Blume–Capel model on the three-layer fcc(111) film, with J₁, J₁′, J₁″, J₂ and D

The infinite three-layer fcc(111) film consists of the integer points (x, y, z) with x − y ≡ z mod 3 and z = 0, 2 (type A) or 1 (type B), with metric R² = x² + xy + y² + 2z². Each site has a spin S = 0 or ±1, and H = Σ J SᵢSⱼ + Σ D Sᵢ², counting each pair once, with couplings labelled by symmetry class.

class | R² | example | pairs per site
1 | 3 | (0,0,0) to (1,1,0), A–A | 2
1′ | 3 | (0,0,0) to (1,0,1), A–B | 2
1″ | 3 | (1,0,1) to (0,2,1), B–B | 1
2 | 6 | (0,0,0) to (0,2,1), A–B | 2

Bound the ground-state energy per site, E₀, for (J₁, J₁′, J₁″, J₂, D) = (−6, 4, 1, −4, 1), (−10, 5, 7, −1, 15) and (3, 2, 1, 1, 3).

With spatial averages Q = ⟨S²⟩ and C = ⟨SᵢSⱼ⟩, the energy per site is E = 2J₁C₁ + 2J₁′C₁′ + J₁″C₁″ + 2J₂C₂ + (2/3)DQ_A + (1/3)DQ_B. An inequality that holds in every state of a small cluster can be averaged over all the cluster's symmetry images. That makes it a linear constraint on these moments in any configuration, periodic or not. Below, a, b, c, … are the values on a cluster's sites, in order, and brackets give the classes of their pairs. Each step adds a constraint that the last optimum violates, and minimizes E again. The steps were picked from a wider search, with the final certificate known.

For (−6, 4, 1, −4, 1), E = (2/3)Q_A + (1/3)Q_B − 12C₁ + 8C₁′ + C₁″ − 8C₂. Term by term, E ≥ −29 at the moments (Q_A, Q_B, C₁, C₁′, C₁″, C₂) = (0, 0, 1, −1, −1, 1).
On the pair a (0,0,0), b (1,1,0) [types AA; in class 1], the integer N = b−a has ⟨N⟩ = 0 and ⟨N²⟩ = 2Q_A − 2C₁, so N(N−1) ≥ 0 gives L₁ = Q_A − C₁ ≥ 0. It was −1 at the last optimum; now linear programming gives E ≥ −85/3 at (1, 0, 1, −1, −1, 1).
On (0,0,0), (0,2,1) [types AB; in class 2], b² − ab ≥ 0 in all 3² states, so L₂ = Q_B − C₂ ≥ 0. It was −1; now E ≥ −28 at (1, 1, 1, −1, −1, 1).
On the right triangle a (0,0,0), b (1,1,0), c (0,2,1) [types AAB; ab in class 1; bc in 1′; ac in 2], −ab − ac + bc ≥ −1 in all 3³ states, so L₃ = 1 − C₁ + C₁′ − C₂ ≥ 0. It was −2; now E ≥ −37/3 at (1, 0, 1, −1, −1, −1).
On (1,0,1), (2,1,1), (0,2,1) [types BBB; all pairs in class 1″], a² + b² + c² + 2ab + 2ac + 2bc ≥ 0 in all 3³ states, so L₄ = Q_B + 2C₁″ ≥ 0. It was −2; now E ≥ −23/2 at (1, 1, 1, −1, −1/2, −1).
On the sites of L₄, ab + ac + bc ≥ −1 in all 3³ states, so L₅ = 1 + 3C₁″ ≥ 0. It was −1/2; now E ≥ −103/9 at (1, 2/3, 1, −1, −1/3, −1).
The certificate is E + 103/9 = (2/3)L₁ + 8L₃ + (1/3)L₄ + (1/9)L₅ + (10/3)(1 − C₁), in which no term is negative. From above, a search of periodic cells suggests S = 0 where 3x + z ≡ 1 mod 9; S = −1 for 0, 3, 6, 7; otherwise S = +1 (9-site cell). Per cell SᵢSⱼ sums to 18 over 18, 0 over 18, −3 over 9 and 0 over 18 pairs, and the moments are (1, 2/3, 1, 0, −1/3, 0), so E₀ = −103/9.
Relative to the ordering energy (a uniformly random configuration’s energy minus this one’s), 2/3 + 103/9 = 109/9, the gap went 145%, 139%, 137%, 7.3%, 0.46%, 0, and dropping one constraint reopens it to 5.5% (L₁), 131% (L₃), 1.8% (L₄) or 0.46% (L₅). The simpler choice of S = −1 where z ≡ 0 mod 3; S = +1 for 2; otherwise S = 0 (3-site cell) has moments (1, 0, 1, 0, 0, 0), so the certificate's nonzero term is L₅ = 1, and it lies (1/9)·1 = 1/9 above the lower bound.

For (−10, 5, 7, −1, 15), E = 10Q_A + 5Q_B − 20C₁ + 10C₁′ + 7C₁″ − 2C₂. With L₁ to L₅, E ≥ −18 at (1, 0, 1, −1, 0, −1).
On (0,0,0), (0,−1,1), (1,0,1) [types ABB; ab, ac in 1′; bc in 1″], b² + c² + ab + ac + 2bc ≥ 0 in all 3³ states, so L₆ = Q_B + C₁′ + C₁″ ≥ 0. It was −1; now E ≥ −13 at (1, 1, 1, −1, 0, −1).
On the sites of L₆, ab + ac + bc ≥ −1 in all 3³ states, so L₇ = 1 + 2C₁′ + C₁″ ≥ 0. It was −1; now E ≥ −35/3 at (1, 2/3, 1, −1/3, −1/3, −1/3).
On the regular tetrahedron a (0,0,0), b (0,−1,1), c (1,0,1), d (−1,1,1) [types ABBB], add these lines, whose means follow the arrows:
  2a² → 2Q_A
  b² + c² + d² → 3Q_B
  3(ab + ac + ad) → 9C₁′
  2(bc + bd + cd) → 6C₁″
Over 3⁴ states the least sum is 0, so L₈ = 2Q_A + 3Q_B + 9C₁′ + 6C₁″ ≥ 0. It was −1; now E ≥ −100/9 at (1, 4/9, 1, −2/9, −2/9, −2/9).
On the regular tetrahedron a (0,0,0), b (0,−1,1), c (1,0,1), d (−1,1,1) [types ABBB; ab, ac, ad in 1′; bc, bd, cd in 1″], b² + c² + d² + ab + ac + ad + 2bc + 2bd + 2cd ≥ 0 in all 3⁴ states, so L₉ = Q_B + C₁′ + 2C₁″ ≥ 0. It was −2/9; now E ≥ −11 at (1, 1/3, 1, −1/3, 0, −1/3).
The certificate is E + 11 = 9L₁ + 2L₃ + 3L₆ + (1/2)L₈ + (1/2)L₉ + 9(1 − C₁). Take S = +1 where 3x + z ≡ 1 mod 9; S = 0 for 4, 7; otherwise S = −1 (9-site cell). Per cell SᵢSⱼ sums to 18 over 18, −6 over 18, 0 over 9 and −6 over 18 pairs, which matches the optimum, so E₀ = −11.
Relative to the ordering energy, 10 + 11 = 21, the gap went 33%, 9.5%, 3.2%, 0.53%, 0, and dropping one constraint reopens it to 43% (L₁), 7.9% (L₃), 2.4% (L₆), 2.4% (L₈) or 0.53% (L₉). For general couplings the multipliers are (7D − 6J₁′ − 6J₂)/9 on L₁, −2J₂ on L₃, (2D − 3J₁″)/3 on L₆, (6J₁′ + 6J₂ − D)/18 on L₈, (6J₁″ − 6J₁′ − 6J₂ − D)/6 on L₉ and (6J₁′ + 24J₂ − 18J₁ − 7D)/9 on (1 − C₁). Varying J₁′ alone, the proof holds for 7/2 ≤ J₁′ ≤ 11/2. Below 7/2 the structure is beaten by S = −1 where z ≡ 0 mod 3; S = +1 for 2; otherwise S = 0 (3-site cell), with moments (1, 0, 1, 0, 0, 0).

For (3, 2, 1, 1, 3), E = 2Q_A + Q_B + 6C₁ + 4C₁′ + C₁″ + 2C₂. With L₁ to L₉, E ≥ −10 at (0, 1, −1, −1, 1, −1).
On (0,0,0), (1,0,1) [types AB; in class 1′], a² + ab ≥ 0 in all 3² states, so L₁₀ = Q_A + C₁′ ≥ 0. It was −1; now E ≥ −61/7 at (6/7, 0, −1, −6/7, 1, −1).
On the sites of L₁₀, b² + ab ≥ 0 in all 3² states, so L₁₁ = Q_B + C₁′ ≥ 0. It was −6/7; now E ≥ −33/4 at (3/4, 3/4, −1, −3/4, 1/2, −1).
On (2,−1,0), (0,0,0), (1,1,0) [types AAA; all pairs in class 1], ab + ac + bc ≥ −1 in all 3³ states, so L₁₂ = 1 + 3C₁ ≥ 0. It was −2; now E ≥ −17/4 at (3/4, 3/4, −1/3, −3/4, 1/2, −1).
On the regular tetrahedron a (2,−1,0), b (0,0,0), c (1,1,0), d (1,0,1) [types AAAB; ab, ac, bc in 1; ad, bd, cd in 1′], a² + b² + c² + 2ab + 2ac + ad + 2bc + bd + cd ≥ 0 in all 3⁴ states, so L₁₃ = Q_A + 2C₁ + C₁′ ≥ 0. It was −2/3; now E ≥ −3 at (1, 1/3, −1/3, −1/3, 0, −1).
On a (0,0,0), b (1,1,0), c (−1,2,0), d (1,0,1), e (0,2,1) [types AAABB], add:
  a² + c² → 2Q_A
  d² + e² → 2Q_B
  2ac + ab + bc → 4C₁
  2(ad + ce) + bd + be → 6C₁′
  2de → 2C₁″
  2(ae + cd) → 4C₂
Over 3⁵ states the least sum is 0, so L₁₄ = Q_A + Q_B + 2C₁ + 3C₁′ + C₁″ + 2C₂ ≥ 0. It was −7/3; now E ≥ −2/3 at (0, 0, −1/3, 2/3, 0, −2/3).
The certificate is E + 2/3 = (2/3)L₁₂ + L₁₃ + L₁₄. Take S = −1 where 3x + z ≡ 0, 5 mod 9; S = +1 for 3, 8; otherwise S = 0 (9-site cell). Per cell SᵢSⱼ sums to −6 over 18, 0 over 18, 0 over 9 and 0 over 18 pairs, and the moments are (2/3, 0, −1/3, 0, 0, 0), so E₀ = −2/3.
Relative to the ordering energy, 2 + 2/3 = 8/3, the gap went 350%, 302%, 284%, 134%, 88%, 0, and dropping one constraint reopens it to 50% (L₁₂), 25% (L₁₃) or 88% (L₁₄). The simpler choice of S = −1 where x + y + z ≡ 0 mod 2; otherwise S = +1 (6-site cell) has moments (1, 1, −1/3, 1/3, −1/3, −1), so the certificate's nonzero term is L₁₃ = 2/3, and it lies 2/3 above the lower bound.

The searches whose results were kept took 0.2 s.